Can H₆⁵⁺ as a piece of the face-centred cubic lattice hold together at any size?

Nuclei 1–6, each of charge 1, are fixed at (0,0,1), (1,1,1), (1,2,0), (1,2,2), (2,2,1) and (3,3,1), in units of a/√2. An electron in ℝ³, at distances r₁, …, r₆ from them, has H = −½Δ − 1/r₁ − … − 1/r₆ in atomic units. Does its ground energy E(a), plus the nuclear repulsion, ever fall below hydrogen's −0.5? If the charges are multiplied by t, below which t* does some size fall under the scaled atom's −0.5t²?

Bounds are rounded outwards (lower ones down, upper ones up), with coefficients of −1/a² rounded up and sizes after "up to" rounded down. The gap comes from the printed bounds.

The point group C₂v makes the sites within {1,6}, {2,5} and {3,4} equivalent. The repulsion is u/a with u = 7/1 + 1/1.41 + 4/1.73 + 2/2 + 1/3, which with exact distances is between 11.3 and 11.4. So H₆⁵⁺ can be bound only where B = a(−0.5 − E) exceeds u.

Large a. For any vector field F, ‖∇ψ + Fψ‖² ≥ 0 shows that E is above the least value of W = potential + ½div F − ½F². Take F radial, of size Z(1 − r²/(0.5a)²), within 0.5a of each nucleus Z, and zero elsewhere. There the other charges Z′, at distances xa, attract by at most Φ/a + Gr/a², with Φ = Σ Z′/x and G = Σ Z′/(x(x − 0.5)). So W ≥ −Z²/2 − Φ/a − Gr/a² + (Z²r²/2 − 2Zr)/(0.5a)². Minimizing over r leaves −Z²/2 − Φ/a − (2 + 0.25G/Z)²/(0.5a²). Outside, W is harmonic, and it jumps up on leaving a sphere, so it is no lower. With exact distances and Φ and G rounded up, E is above the least of these:
site 1: Φ = 1/1 + 2/1.73 + 1/2 + 1/3 ≈ 2.99 and G = 1/(1×0.5) + 2/(1.73×1.23) + 1/(2×1.5) + 1/(3×2.5) ≈ 3.41, giving −0.5 − 2.99/a − 16.3/a²;
site 2: Φ = 4/1 + 1/2 ≈ 4.5 and G = 4/(1×0.5) + 1/(2×1.5) ≈ 8.34, giving −0.5 − 4.5/a − 33.4/a²;
site 3: Φ = 2/1 + 1/1.41 + 2/1.73 ≈ 3.87 and G = 2/(1×0.5) + 1/(1.41×0.914) + 2/(1.73×1.23) ≈ 5.72, giving −0.5 − 3.87/a − 23.6/a².

Small a. E rises with a (Lieb–Simon) from the united atom's −18, so B ≤ u up to a = 11.3/17.5 ≥ 0.64. Birman–Schwinger floors carry that on. They keep 3 shells of Sturmians a site, and overstate the attraction by giving all later shells the next one's strength, 1/4:
E(0.64) ≥ −6.63 covers a ≤ 11.3/6.13, so up to 1.8.
E(1.8) ≥ −3.37 covers a ≤ 11.3/2.87, so up to 3.9.
E(3.9) ≥ −2.55 covers a ≤ 11.3/2.05, so up to 5.5.
From 5.5 on, the large-a formula gives B ≤ 10.6 ≤ 11.3. So no size of this H₆⁵⁺ is bound. With 1 and 2 shells the steps only get to 1.9 and 3.6. It takes 3 steps with 3 shells (50 ms) and 3 steps with 4 shells (80 ms).

Charges times t, at size a/t, have t² times the energy and t³ times the repulsion, so t* = sup B/u. (Below it the cluster beats one atom and bare nuclei, though it may still break up in other ways.) The floors below use 12 shells, or where starred Neumann bracketing with a sphere around each nucleus. Between rows E rises, and a²E lies above its chord, being a minimum of functions linear in a. That gives a ceiling on B throughout the stretch from the row before. The last column, from Gaussians, is uncertified.
a | E ≥ | B ≤ | B ≤, throughout | B ≈
0.5 | −7.649 | 3.58 | 3.83 | 3.57
1 | −4.890 | 4.39 | 4.39 | 4.39
1.5 | −3.648 | 4.73 | 4.73 | 4.72
2 | −2.933 | 4.87 | 4.87 | 4.86
2.5 | −2.467 | 4.92 | 4.92 | 4.91
3 | −2.139 | 4.92 | 4.93 | 4.90
4 | −1.713 | 4.86 | 4.93 | 4.82
5 | −1.456 | 4.78 | 4.86 | 4.71
6 | −1.294 | 4.77 | 4.80 | 4.62
8 | −1.120 | 4.96 | 4.98 | 4.53
10 | −1.037 | 5.37 | 5.37 | 4.51
12 | −0.9932 | 5.92 | 5.92 | 4.50
15 | −0.9321* | 6.49 | 6.49 | 4.50
20 | −0.8023* | 6.05 | 6.50 | 4.50
Beyond 20, the large-a formula gives B ≤ 6.17. At a = 2.5 a Sturmian trial function has E ≤ −2.458, so B reaches 4.89. The ceiling 6.5 comes from 15 ≤ a ≤ 20, where B is really about 4.50, so most of the slack there is in the floors. So 4.89/11.4 ≤ t* ≤ 6.5/11.3, or t* is in [0.428, 0.576], a gap of 35% of the lower end.